Weighted clusters for a compass–Heisenberg-type model on the bilayer triangular lattice, K = (1, 1, 1), J = −0.3

Spins 1/2 with Pauli matrices σ = (X, Y, Z) sit on the infinite bilayer triangular lattice. Its 2D cell has two sites (A1, A2), and A1(1,0) is A1 shifted by (1,0) cells. Each cell's seven bonds form three symmetry classes:
class 1, K₁ = 1: x-bonds A1–A1(1,0), A2–A2(0,1); y-bonds A1–A1(0,1), A2–A2(1,0) (in a layer, making separate nets)
class 2, K₂ = 1: z-bonds A1–A1(1,−1), A2–A2(1,−1) (in a layer, making chains)
class 3, K₃ = 1: z-bond A1–A2 (rungs, making dimers)
H = Σ K σᵞᵢσᵞⱼ + J Σ σᵢ·σⱼ counts each bond once, with J = −0.3. Here γ is the bond's own axis. Bound the ground-state energy per site, e.

Bounds are rounded outwards (lower ones down, upper ones up). Unless stated otherwise, gaps and percentages come from the printed numbers.

Let k₁, k₂, k₃ be the means of ⟨σᵞσᵞ⟩ over each class and c₁, c₂, c₃ those of ⟨σ·σ⟩ over each class. Then e = 2k₁ + k₂ + 0.5 k₃ − 0.6 c₁ − 0.3 c₂ − 0.15 c₃. A symmetry that permutes the bonds' axes permutes X, Y and Z with them, by a rotation that includes time reversal if the permutation is odd. One bond is diagonal in Bell states, with levels −0.1, −1.3, 0.7, 0.7. Term by term, e ≥ −(7/2) × 1.3 = −4.5500.

Any state bounds e from above. These repeat a unit along the given cell vectors, perhaps with commuting or disjoint gates on top, so that interval arithmetic can evaluate them on the infinite lattice.
optimized unit | repeated by | e ≤
four unentangled spins | (1,0) (1,−2) | −1.05 + 10⁻⁶
four spins with 14 commuting gates exp(−iθSᶻSᶻ), one a bond, in local axes | (1,0) (1,−2) | −1.2150
one 16-site cluster | (3,−1) (1,−3) | −1.1912
one 16-site cluster joined by four 4-site gates | (2,0) (2,−4) | −1.2449

For Anderson's cluster bound, spread one cell's total couplings, 4 for k₁, 2 for k₂, 1 for k₃, −1.2 for c₁, −0.6 for c₂ and −0.3 for c₃, over the matching terms in a cluster, to make an operator W. Averaged over its symmetry copies, ⟨W⟩ = 2e in the ground state, so e ≥ λ/2 for its lowest eigenvalue λ. The weights can be tuned, and other terms added with weights that cancel over equivalent places, since neither changes that average. These are five of 38 clusters tried with tuned weights, each the best trade-off of bound and simplicity in its size range, except III, picked as a weaker contrast:
I, a triangle with three of its twelve neighbours: A1, A1(1,0), A1(0,1), A2, A1(1,−1), A1(−1,1)
II, A1 with its seven neighbours: A1, A2, A1(1,−1), A1(−1,1), A1(1,0), A1(−1,0), A1(0,1), A1(0,−1)
III, a class-3 bond with eight of its twelve neighbours: A1, A2, A1(1,0), A1(−1,0), A1(0,1), A1(0,−1), A2(1,0), A2(−1,0), A2(0,1), A2(0,−1)
IV, A1 with its seven neighbours and three further sites: A1, A1(−1,1), A1(0,1), A1(−1,0), A1(0,−1), A1(1,−1), A1(1,0), A2, A2(−1,1), A2(0,1), A2(−1,0)
V, a class-3 bond with its twelve neighbours: A1, A2, A1(1,−1), A1(−1,1), A2(1,−1), A2(−1,1), A1(1,0), A1(−1,0), A1(0,1), A1(0,−1), A2(1,0), A2(−1,0), A2(0,1), A2(0,−1)

The table has certified lower bounds on e, with the number of free weights in brackets. The gap is from a row's best bound to the best trial state's energy, relative to that energy's magnitude, 1.2449.
cluster | sites | bonds by class | equal weights | tuned weights | added pair terms | added four-site terms | gap | seconds
I | 6 | 4+3+1 | −2.0564 | −1.6306 (4) | −1.5871 (10) | −1.5753 (19) | 27% | 0.2
II | 8 | 8+4+1 | −1.8868 | −1.4725 (4) | −1.4517 (8) | −1.4461 (17) | 16% | 0.7
III | 10 | 8+4+5 | −1.6545 | −1.6419 (2) | −1.6326 (6) | not run | 31% | 0.6
IV | 11 | 12+5+4 | −1.6202 | −1.4220 (20) | −1.3882 (70) | not run | 12% | 15
V | 14 | 16+8+7 | −1.5354 | −1.3826 (8) | −1.3751 (22) | not run | 10% | 28
On V, tuned weights close 53% of the gap from −1.5354 and added pair terms 2.6%. The 8 sites of II beat the 10 of III by 0.1865.

Number the sites of II from 1 to 8. Each row's terms share its weight evenly.
for | terms | equal weight | mean in a ground state of that W | tuned weight
k₁ | 1–5, 1–6, 1–7, 1–8 | 2 | −0.064 | 3.183
k₁ | 3–5, 3–8, 4–6, 4–7 | 2 | −0.619 | 0.817
k₂ | 1–3, 1–4 | 1 | −0.083 | 1.524
k₂ | 5–7, 6–8 | 1 | −0.617 | 0.476
k₃ | 1–2 | 1 | −0.988 | 1
c₁ | 1–5, 1–6, 1–7, 1–8 | −0.6 | −0.143 | −0.869
c₁ | 3–5, 3–8, 4–6, 4–7 | −0.6 | 0.616 | −0.331
c₂ | 1–3, 1–4 | −0.3 | −0.147 | −0.463
c₂ | 5–7, 6–8 | −0.3 | 0.618 | −0.137
c₃ | 1–2 | −0.3 | 0.980 | −0.3
Equal weights let k₁ be −0.619 on 3–5 but −0.064 on the equivalent 1–5. Tuning gives these two terms the weights 0.20 and 0.80, and both means become −0.328 in a mixture of the tuned W's lowest states. With these rounded weights, interval Cholesky factorization proves W ≥ −2.9452, so e ≥ −1.4726. The table's −1.4725 comes from a separate certificate, with the weights tuned to seven decimals.

That optimum still tells apart operators that the lattice makes equivalent. Added terms equalize the sets (a) and (b) in turn, each the best of up to four tried, using two of the four further free weights.
set | added terms | mean just before its turn | weight
(a) | X₂X₅, X₂X₆, Y₂Y₇, Y₂Y₈ | −0.256 | −0.256
(a) | X₂X₇, X₂X₈, Y₂Y₅, Y₂Y₆ | 0.045 | 0.256
(b) | Z₁Z₅, Z₁Z₇, Z₁Z₆, Z₁Z₈ | 0.091 | 0.163
(b) | Z₃Z₅, Z₄Z₇, Z₄Z₆, Z₃Z₈ | 0.049 | −0.163
The ten earlier weights are now 3.184, 0.816, 1.616, 0.384, 1, −0.944, −0.256, −0.494, −0.106, −0.3. With this rounding, W ≥ −2.9040, so e ≥ −1.4520, a gain of 0.0206. With unrounded weights, the two steps bring 92% and 8% of the gain. The table's −1.4517 comes from a separate certificate, with all eight free weights tuned to seven decimals.

The best lower bound is the table's entry for V with added pair terms, whose certificate isn't printed. So −1.3751 ≤ e ≤ −1.2449, which is 0.1949 to 0.3251 below the unentangled state's −1.05. Diagonalizing 16 sites with periods (3,−1) (1,−3) gives an uncertified −1.3181.
uncertified mean | optimum of cluster V | best trial state | difference × coefficient in e
k₁ | −0.2742 | −0.1486 | 0.2512
k₂ | −0.6264 | −0.8248 | −0.1984
k₃ | −0.6414 | −0.8354 | −0.0970
c₁ | −0.1643 | −0.0888 | −0.0453
c₂ | −0.0470 | −0.5647 | 0.1553
c₃ | −0.0515 | −0.4804 | 0.0643
The last column adds up to 0.1301, which differs from cluster V's gap of 0.1302 owing to rounding.

Retuning cluster IV, without added terms, at other values of J gives these bounds, beside some of its uncertified means:
J | e ≥ | c₁ | c₂ | c₃
−0.9 | −2.4226 | 0.87 | 0.91 | 0.89
−0.7 | −1.8489 | 0.69 | 0.76 | 0.71
−0.5 | −1.4973 | 0.23 | 0.35 | 0.36
−0.1 | −1.6063 | −0.25 | −0.63 | −0.56
0.1 | −1.9570 | −0.34 | −0.86 | −0.97
0.5 | −2.9130 | −0.53 | −0.89 | −1.40
Used as a trial state at another J, the original ground state has energy e + (2c₁ + c₂ + 0.5 c₃)(J + 0.3), which can't be below that row's bound. Since e ≤ −1.2449, J = 0.1 gives 2c₁ + c₂ + 0.5 c₃ ≥ (−1.9570 + 1.2449)/0.4 ≥ −1.781 and J = −0.5 gives 2c₁ + c₂ + 0.5 c₃ ≤ (−1.4973 + 1.2449)/(−0.2) ≤ 1.262.